Ground-state bootstrap of coupled anharmonic modes

On the whole of ℝ², with ħ = 1, H = ½(p_x² + p_y²) + V and
  V = 0.5x² + 0.1x⁴ + 0.5y⁴ − 0.1x²y + y³.
Bound the ground energy E₀ on both sides.

Bounds, including derived ones, are rounded outwards (lower ones down, upper ones up). Widths and growth factors come from the printed numbers, and keep two significant digits.

The ground state is invariant under x → −x. The partial derivatives of V are
  V_x = 0.4x³ − 0.2xy + x
  V_y = 2y³ − 0.1x² + 3y²
Stationarity, ⟨[H, O]⟩ = 0, gives
  O = xp_x: ⟨p_x²⟩ = 0.4⟨x⁴⟩ − 0.2⟨x²y⟩ + ⟨x²⟩
  O = yp_y: ⟨p_y²⟩ = 2⟨y⁴⟩ − 0.1⟨x²y⟩ + 3⟨y³⟩
  O = p_y: 2⟨y³⟩ − 0.1⟨x²⟩ + 3⟨y²⟩ = 0
So E₀ = ⟨ε⟩, with ε = 0.3x⁴ + 1.5y⁴ − 0.25x²y + 2.5y³ + x².

Every state has ⟨O†O⟩ ≥ 0, and the ground state also has ⟨O†[H, O]⟩ ≥ 0, as O cannot lower its energy. For O = ∂_x + W, with a polynomial W, these are ⟨P⟩ ≥ 0 and ⟨N⟩ ≥ 0, where
  P = xV_x + W² − W_x, N = ½V_xx − 2WV_x + 0.5|∇W|², and likewise in the other variables.

From below:
  O = ∂_x + 1.1x: P₁ = 0.4x⁴ − 0.2x²y + 2.21x² − 1.1
  O = ∂_y + 0.6 − 0.2x² − 0.4y²: P₂ = 0.04x⁴ + 0.16x²y² + 2.16y⁴ − 0.1x²y + 3y³ − 0.24x² − 0.48y² + 0.8y + 0.36
  ε − 0.5P₁ − 0.5P₂ = 0.08x⁴ − 0.08x²y² + 0.42y⁴ − 0.1x²y + y³ + 0.015x² + 0.24y² − 0.4y + 0.37
This equals 0.25 + vᵀGv, where the positive pivots of G's Gaussian elimination show that it is a sum of squares:
  v = (y², x², y, 1), G = [0.42, −0.04, 0.5, −0.184; −0.04, 0.08, −0.05, 0.0075; 0.5, −0.05, 0.608, −0.2; −0.184, 0.0075, −0.2, 0.12], pivots ≈ 0.42, 0.076, 0.013, 0.010
Hence E₀ ≥ 0.25.

From above:
  O = ∂_x + 1.3x: N₃ = −1.04x⁴ + 0.52x²y − 2x² − 0.1y + 1.345
  O = ∂_y + 1.9y: N₄ = −7.6y⁴ + 0.38x²y − 11.4y³ + 3y² + 3y + 1.805
  −ε − 0.45N₃ − 0.23N₄ + 0.39V_y = 0.168x⁴ + 0.248y⁴ − 0.0714x²y + 0.902y³ − 0.139x² + 0.48y² − 0.645y − 1.0204
This equals −1.2 + vᵀGv:
  v = (y², x², y, 1), G = [0.248, 0, 0.451, −0.18; 0, 0.168, −0.0357, −0.0695; 0.451, −0.0357, 0.84, −0.3225; −0.18, −0.0695, −0.3225, 0.1796], pivots ≈ 0.25, 0.17, 0.012, 0.012
Hence E₀ ≤ 1.2.

Give weight 1 to x and y and weight 2 to each momentum. Both conditions, for all O up to a total weight, and stationarity, for products of two such O, form a semidefinite program in the moments. Its least and greatest ⟨H⟩ bound E₀, and its duals are checked exactly. The width between the bounds is relative to the zero-point energy, E₀ − min V ≈ 1.43.

constraints | free moments | lower | upper | width | seconds
⟨V⟩ with position moments only | 8 | −0.8438 | none | — | 0.02
weight 2, without ⟨O†[H, O]⟩ ≥ 0 | 7 | 0.29 | none | — | 0.03
weight 2 (8 operators) | 10 | 0.29 | 1.04 | 0.52 | 0.04
weight 3 (16 operators) | 20 | 0.571 | 0.646 | 0.052 | 0.07
weight 4 (30 operators) | 30 | 0.58461 | 0.5890 | 0.0031 | 0.2
weight 5 (50 operators) | 48 | 0.58472702 | 0.584741 | 9.8×10⁻⁶ | 0.8
weight 6 (80 operators) | 65 | 0.58472760 | 0.58472776 | 1.1×10⁻⁷ | 3

Trial states give E₀ ≤ 0.58506 (Hartree product) and E₀ ≤ 0.58472762 (44 oscillator states a variable). The bootstrap's upper bound passes the first at weight 5.

With constraints left out at weight 4, each bound's distance from the opposite end of the best interval, [0.58472760, 0.58472762], grows by the factor in brackets:

restriction | lower | upper
no product of two momenta | 0.58408 (×5.5) | 0.5908 (×1.4)
no O above weight 2 mixes variables | 0.58459 (×1.2) | 0.5895 (×1.1)
⟨O†[H, O]⟩ ≥ 0 only to weight 3, stationarity kept | 0.5797 (×43) | 0.643 (×14)
no O of weight 4 acts on x | 0.58454 (×1.6) | 0.5905 (×1.4)
no O of weight 4 acts on y | 0.571 (×120) | 0.644 (×14)

The same constraints bound other means. The further columns are uncertified.

mean of | certified at weight 4 | a loose optimum at weight 2, without ⟨O†[H, O]⟩ ≥ 0 | Hartree product state
y | [−0.960, −0.947] | −0.62 | −0.95
x² | [0.39094, 0.39127] | 0.44 | 0.39
y² | [1.331, 1.344] | 1.26 | 1.33
x²y² | [0.5103, 0.5154] | 0.55 | 0.52
x⁴ | [0.44163, 0.44242] | 0.19 | 0.44
p_x² | [0.64097, 0.64144] | 0.57 | 0.64

The covariance of x² and y² is in [−0.016, −0.004], so they are anticorrelated. O = x + 0.06xy − 0.02x³ + 0.01xy² has zero mean, ⟨O[H, O]⟩ ≤ 0.4366 and ⟨O²⟩ ≥ 0.3414, so E₁ − E₀ ≤ 1.279 (diagonalization gives 1.076). The harmonic approximation min V + ½Σω, with min V ≈ −0.844 and ω ≈ 1.14, 2.12, gives 0.786, which is provably too high.